Building the Kantorovich potential of three atoms on 6 sites of a simple cubic lattice

A finite lattice model has three atoms, at most one per site. The sites are A (0,0,0), B (1,0,0), C (0,1,0), D (1,1,0), E (1,2,0), F (0,0,1). The soft-core pair energy 100/(1 + r⁶/8) is rounded to w = 89, 50, 23, 11, 6, 4 at squared distances r² = 1, 2, 3, 4, 5, 6. The mean occupations are ρ = A 0.5, B 0.3, C 0.7, D 0.4, E 0.8, F 0.3. A plan is a mixture of configurations (lists of occupied sites) with these means, and V is the least mean repulsion of any plan. No quantum state with these occupations has less.

The pair energies are
   B  C  D  E  F
A 89 89 50  6 89
B    50 89 11 50
C       89 50 50
D          89 23
E              4

Given any potential u on the sites, call a configuration's repulsion minus its sum of u its net energy. If c is the lowest of the 20 net energies, averaging gives V ≥ c + Σ u_i ρ_i. Start from the potential of ρ less the one unit of charge nearest the site (its own first), rounded: u = A 96, B 77, C 123, D 139, E 60, F 52. The lowest is CDF, with c = 162 − 123 − 139 − 52 = −152, so V ≥ −152 + 276.4 = 124.4.

If every lowest configuration has at most k atoms in a set S, but ρ(S) > k, raising u on S by δ gains δ(ρ(S) − k), until a fuller configuration ties. Each step scans many sets for an S with a large gain. It lists the configurations that are lowest, then one that ties with them soonest and its present net energy.
1. S = ACEF has ρ = 2.3 but gets 2 from CDF. ACE has 3 there, at 145 − 96 − 123 − 60 = −134, so δ = 18. Now u = (114, 77, 141, 139, 78, 70), c = −188, V ≥ 129.8.
2. S = ABF has ρ = 1.1 but gets 1 from ACE, CDF. ABE has 2 there, at 106 − 114 − 77 − 78 = −163, so δ = 25. Now u = (139, 102, 141, 139, 78, 95), c = −213, V ≥ 132.3.
3. S = BCDE has ρ = 2.2 but gets at most 2 from ABE, ACE, AEF, CDF. BCE has 3 there, at 111 − 102 − 141 − 78 = −210, so δ = 3. Now u = (139, 105, 144, 142, 81, 95), c = −219, V ≥ 132.9.
4. S = DE has ρ = 1.2 but gets 1 from ABE, ACE, BCE, CDF. ADE has 2 there, at 145 − 139 − 142 − 81 = −217, so δ = 2. Now u = (139, 105, 144, 144, 83, 95), c = −221, V ≥ 133.3.
5. S = EF has ρ = 1.1 but gets 1 from ABE, ACE, ADE, BCE, CDF. AEF has 2 there, at 99 − 139 − 83 − 95 = −218, so δ = 3. Now u = (139, 105, 144, 144, 86, 98), c = −224, V ≥ 133.6.

The lowest configurations can now be mixed into ρ, and such a plan attains the bound:
probability | configuration | repulsion | sum of u
0.2 | ACE | 89 + 6 + 50 = 145 | 369
0.2 | ADE | 50 + 6 + 89 = 145 | 369
0.2 | BCE | 50 + 11 + 50 = 111 | 335
0.2 | CDF | 89 + 50 + 23 = 162 | 386
0.1 | ABE | 89 + 6 + 11 = 106 | 330
0.1 | CEF | 50 + 50 + 4 = 104 | 328
Hence V = 0.2·145 + 0.2·145 + 0.2·111 + 0.2·162 + 0.1·106 + 0.1·104 = 133.6, which is 60.59 below the mean field, Σ_{i<j} w_ij ρ_i ρ_j = 194.19. Relative to that 60.59, the gap was 15% initially, 6.3% after step 1, 1.2% after step 3 and 0.50% after step 4.

A state with this density exceeds V by its mean net energy above c. The next configurations are ADF (5 above), DEF (12 above), ACD (25 above), BCF (27 above), BDF (39 above) and BCD (59 above). So any state with this density, quantum or classical, whose repulsion is at most 134.1 has at least 90% of its probability on the eight lowest ones.